Forces and potentials from energy bounds for ¹A₁′, ³A₂″ and ³E′ in two electrons on six charges 2/3 (triangular prism, R = 2.5 bohr)

Two electrons move in the continuum around fixed point charges: a right triangular prism with every edge R has X(1), X(2) and X(3) at its base, and X(4), X(5) and X(6) above them in that order, where R = 2.5. In atomic units Ĥ = h₁ + h₂ + 1/r₁₂, with h = −∇²/2 − (2/3)/r_X(1) − (2/3)/r_X(2) − (2/3)/r_X(3) − (2/3)/r_X(4) − (2/3)/r_X(5) − (2/3)/r_X(6). Energies omit the Coulomb energy among the centres, 9·(4/9)/2.5 + 6·(4/9)/3.536 ≈ 2.354. The point group is D3h, with X(1) at (1.44, 0, −1.25) and the others placed by symmetry. In each of the sectors ¹A₁′ (totally symmetric), ³A₂″ (transforming like z) and ³E′ (transforming like x), the levels are E₀ ≤ E₁ ≤ …, with each multiplet counted once. What does an enclosure of E₀ prove about the exact state?

Bounds are rounded outwards (lower ones and ρ down, upper ones up), and the factor 2λ + 2c − s is rounded up. Relative widths come from the printed numbers.

Certified lower bounds on the levels of h include −1.6435 (1a₁′), −1.2863 (1a₂″), −1.2131 (1e′), −0.8314 (2a₁′), −0.7586 (2e′), −0.6432 (2a₂″), −0.6186 (3e′) and −0.4994 (3a₂″). Their sums bound the levels of Ĥ, as the repulsion is positive. Bazley's projection, 1/r₁₂ ≥ (Q r₁₂ Q)⁻¹ with Q spanned by the pairs of 35 orbitals, restores part of it:

sector | some low configurations without repulsion | Bazley's E₀ ≥ | Bazley's E₁ ≥
¹A₁′ | (1a₁′)² −3.2870, (1a₂″)² −2.5726, 1a₁′ 2a₁′ −2.4749 | −2.8473 | −2.2345
³A₂″ | 1a₁′ 1a₂″ −2.9298, 1a₁′ 2a₂″ −2.2867, 1a₁′ 3a₂″ −2.1429 | −2.6090 | −2.0681
³E′ | 1a₁′ 1e′ −2.8566, 1a₁′ 2e′ −2.4021, 1a₁′ 3e′ −2.2621 | −2.5325 | −2.1228

A normalized ψ of K correlated Gaussians has λ = ⟨Ĥ⟩ and r = (Ĥ − λ)ψ. Even with half its kinetic energy, h is certified to stay above −1.89. So with T the electrons' kinetic energy and any s > 0, Ĥ + c ≥ (T + s)/2 for c = 3.78 + s/2. Given ρ ≤ E₁ and μ ≥ ⟨r|(Ĥ + c)⁻¹|r⟩, the weighted Temple inequality bounds λ − E₀ by ε = μ(ρ + c)/(ρ − λ). Where Bazley's bound on E₀ is closer, ε is the distance to that. The part χ of ψ orthogonal to the exact state lies above ρ and has ⟨χ|Ĥ − E₀|χ⟩ ≤ ε, so ‖χ‖² ≤ b = ε/(ρ − λ) and ⟨χ|T|χ⟩ ≤ τ = 2ε + (2λ + 2c − s)b. By hydrogen's inequality ⟨χ|1/r|χ⟩ ≤ ‖χ‖‖∇χ‖, its 1/r₁₂ is at most √(bτ), and its Σ1/r over both electrons twice that. For an operator A ≥ 0, √⟨A⟩ obeys the triangle inequality, so the exact mean lies between the two values (√⟨ψ|A|ψ⟩ ± √⟨χ|A|χ⟩)², once the larger is divided by 1 − b. Each step is rounded outwards, with μ covering the rounding of λ, and each ± has one more unit in its last digit for the rounding of the root before it. Each Σ1/r is averaged over equivalent centres.

¹A₁′ has ρ = −2.235, s = 0.5 and c = 4.03. Some smaller bases give:

K | λ | μ | ε | b | τ | √(T in ψ) ± √τ | exact T
8 | −2.83639 | 0.00251 | 0.00750 | 0.0125 | 0.0387 | 0.795 ± 0.198 | [0.35, 1.00]
16 | −2.83727 | 0.000418 | 0.00125 | 0.00208 | 0.00644 | 0.7965 ± 0.0804 | [0.51, 0.78]
32 | −2.837406 | 5.12×10⁻⁵ | 0.000153 | 0.000254 | 0.000787 | 0.7966 ± 0.0282 | [0.590, 0.681]

At K = 64 (42 s), λ = −2.8374216 and μ = 5.98×10⁻⁶. Rounding up, ε = 0.0000179, b = 0.0000179/0.6024216 = 2.98×10⁻⁵, τ = 2·0.0000179 + 1.89·2.98×10⁻⁵ = 9.22×10⁻⁵ and √(bτ) = 5.25×10⁻⁵.

A | mean in ψ | its root ± √(bound in χ) | exact mean | relative width
T | 0.634649 | 0.79665 ± 0.00962 | [0.619, 0.651] | 5.0%
1/r₁₂ | 0.398835 | 0.63153 ± 0.00726 | [0.389, 0.409] | 5.0%
Σ1/r_X(1) | 0.96773 | 0.9837 ± 0.0104 | [0.947, 0.989] | 4.3%

³A₂″ has ρ = −2.069, s = 0.5 and c = 4.03. Some smaller bases give:

K | λ | μ | ε | b | τ | √(T in ψ) ± √τ | exact T
8 | −2.60292 | 0.00240 | 0.00608 | 0.0114 | 0.0391 | 0.926 ± 0.199 | [0.52, 1.29]
16 | −2.60374 | 0.000452 | 0.00166 | 0.00311 | 0.0107 | 0.926 ± 0.105 | [0.67, 1.07]
32 | −2.603888 | 5.75×10⁻⁵ | 0.000211 | 0.000395 | 0.00136 | 0.9257 ± 0.0370 | [0.78, 0.93]

At K = 64 (44 s), λ = −2.6039078 and μ = 6.85×10⁻⁶. Rounding up, ε = 0.0000252, b = 0.0000252/0.5349078 = 4.72×10⁻⁵, τ = 2·0.0000252 + 2.36·4.72×10⁻⁵ = 0.000162 and √(bτ) = 8.75×10⁻⁵.

A | mean in ψ | its root ± √(bound in χ) | exact mean | relative width
T | 0.85700 | 0.9257 ± 0.0129 | [0.833, 0.882] | 5.7%
1/r₁₂ | 0.310586 | 0.55730 ± 0.00937 | [0.300, 0.322] | 7.1%
Σ1/r_X(1) | 0.94287 | 0.9710 ± 0.0134 | [0.916, 0.970] | 5.7%

³E′ has ρ = −2.123, s = 0.5 and c = 4.03. Some smaller bases give:

K | λ | μ | ε | b | τ | √(T in ψ) ± √τ | exact T
8 | −2.5250 | 0.00481 | 0.0075 | 0.0187 | 0.0620 | 0.915 ± 0.250 | [0.44, 1.39]
16 | −2.52677 | 0.000983 | 0.00465 | 0.0116 | 0.0385 | 0.916 ± 0.198 | [0.51, 1.26]
32 | −2.527078 | 0.000201 | 0.000949 | 0.00235 | 0.00780 | 0.9159 ± 0.0885 | [0.68, 1.02]

At K = 64 (42 s), λ = −2.527144 and μ = 3.42×10⁻⁵. Rounding up, ε = 0.000162, b = 0.000162/0.404144 = 0.000401, τ = 2·0.000162 + 2.51·0.000401 = 0.00134 and √(bτ) = 0.000734.

A | mean in ψ | its root ± √(bound in χ) | exact mean | relative width
T | 0.83893 | 0.9159 ± 0.0368 | [0.77, 0.91] | 17%
1/r₁₂ | 0.31273 | 0.5592 ± 0.0272 | [0.283, 0.345] | 20%
Σ1/r_X(1) | 0.91970 | 0.9590 ± 0.0385 | [0.84, 1.00] | 17%

The total energy E is E₀ ∈ [λ − ε, λ] plus the centres' own [2.3542, 2.3543]. The virial theorem gives the force on a uniform stretch, −R dE/dR = E + ⟨T⟩:

state | E | E + ⟨T⟩ | dE/dR | the frame tends to
¹A₁′ | [−0.4833, −0.4831] | [0.1357, 0.1679] | [−0.068, −0.054] | expand
³A₂″ | [−0.2498, −0.2496] | [0.5832, 0.6324] | [−0.253, −0.233] | expand
³E′ | [−0.1732, −0.1728] | [0.5968, 0.7372] | [−0.295, −0.238] | expand

The exact means are ordered (with overlapping ones in braces) as follows.
T: ¹A₁′ < {³E′, ³A₂″}
1/r₁₂: {³E′, ³A₂″} < ¹A₁′
Σ1/r_X(1): {³E′, ³A₂″, ¹A₁′}